Ground state of 13 particles with the Yukawa repulsion exp(−2r)/r on a cone

13 identical classical particles lie on the cone z = 4ρ, ρ ≤ 1 (ρ is the distance from the z axis). Each of the 78 pairs adds v = exp(−2r)/r, with r the straight-line distance. Enclose the lowest energy E₀ over all configurations.

Bounds, including the cost of any other n, are rounded outwards (lower ones down, upper ones up). Gaps come from the printed bounds, and shares of the gap are rounded so that they add up.

The tangent in r² at r = 3.13 gives v ≥ 0.0028271 − 0.00022626r² (rounded outwards). All points lie in a ball of squared radius 289/64, so Σ_pairs r² ≤ 48841/64, and E₀ ≥ 0.04. A regular 13-gon at ρ = 1 has the distances 0.479, 0.929, 1.326, 1.646, 1.87, 1.985. Unrounded, they give v = 0.802, 0.168, 0.0531, 0.0226, 0.0127, 0.00950, so E₀ ≤ 13.9.

The best of 600 numerical descents (point group Cs), with its particles grouped by place on the meridian, and with distances and energies from the unrounded positions:
particles | ρ | z | azimuths φ (°) | nearest r | Σv within
1 | 0 | 0 | – | 0.931 | 0
1 | 0.226 | 0.903 | 90 | 0.931 | 0
1 | 0.418 | 1.672 | 270 | 1.003 | 0
1 | 0.513 | 2.052 | 90 | 1.006 | 0
3 | 0.71 to 0.72 | 2.84 to 2.87 | 18 162 270 | 1.11 to 1.16 | 0.21853
6 | 1 | 4 | 0 61 120 180 240 300 | 0.98 to 0.99 | 0.94852
Pairs between rows add 1.55579. The total, verified and rounded up, gives E₀ ≤ 2.7229.

Let K(x, x′) = Σ_m K_m(s, s′) cos m(φ − φ′), s being the place on the meridian. If each K_m is a positive semidefinite form in a few functions of s, then Σ_ij K, with i = j included, is a sum of squares. Subtracting it and sharing the one-body terms among the pairs gives E₀ ≥ 78 min [v − 2K(x, x′) + W(x) + W(x′)] with W = −K(x, x)/12. With functions adapted to the trial configuration above, a semidefinite program picks K at sampled positions, and the minimum is then bounded rigorously on small cells that cover all positions. Its dual, the relaxed optimum, is a pair distribution that no configuration need have. The table gives its (uncertified) particle count and mean z in zones cut midway between the rows above. Gaps are relative to 13a|v′(a)| = 5.37, with a = 0.993 the median nearest distance.
functions for m = 0, 1, … | relaxed optimum | lower bound | gap | seconds
5 2 | 1.12 at ≈0, 0.96 at 1.19, 0.64 at 1.39, 0.24 at 2.24, 2.02 at 2.64, 8.02 at 4 | 1.51 | 23% | 7.5
6 3 2 | 1.32 at 0.03, 1.09 at 1.15, 0.64 at 1.58, 0.91 at 2.21, 2.47 at 2.76, 6.57 at 4 | 2.178 | 10% | 6.7
9 5 4 2 1 | 0.98 at ≈0, 1.1 at 0.94, 0.7 at 1.69, 1.16 at 1.99, 3.19 at 2.86, 5.87 at 4 | 2.6623 | 1.1% | 9.1
12 9 7 5 3 2 1 | 1 at ≈0, 1 at 0.91, 1.04 at 1.7, 0.98 at 2.04, 3.21 at 2.88, 5.77 at 4 | 2.7039 | 0.35% | 14
13 12 11 9 7 6 4 3 2 1 | 1 at ≈0, 1 at 0.91, 1.02 at 1.69, 1.01 at 2.04, 3.15 at 2.88, 5.82 at 4 | 2.7082 | 0.27% | 28

A harmonic costs nothing on a thin ring where its own sum vanishes. On the trial's largest row, the unrounded angles give Σ_ij cos m(φ − φ′) = 0.0001, 0.0003, 0.01, 0.001, 0.003, 35.94, 0.004, 0.004, 0.12 for m = 1 to 9. Of the best kernel's gap of 0.0147 (with shares from unrounded values), 33% is the trial's Σ_ij K, led by m = 0 (12%), m = 3 (6%), m = 1 (6%) and m = 5 (5%). Passing from sampled positions to whole cells loses 45%, and the rest is pairs above the minimum.

The number n of particles with z < 3.5 is 7 in the trial and 7.18 in the best kernel's relaxed optimum. Once n is fixed, pairs with two, one or no particles there can have separate minima. For n = 7 a new kernel gives 21 × 0.025669 + 42 × 0.0376808 + 15 × 0.0396289 ≥ 2.7160. One more kernel is made for n = 0 to 6 together and one for n = 8 to 13 together (54 s in all), and each n takes the best bound from any kernel, the earlier ones included:
n | E, at least
0 to 4 | 3.3707
5 | 3.1467
6 | 2.9002
7 | 2.7160
8 | 2.7742
9 | 2.8964
10 to 13 | 3.0032
Every ground state thus has n = 7, and any other n costs at least 0.051 more. In all, 2.7160 ≤ E₀ ≤ 2.7229, a gap of 0.13% against the tangent's 50%.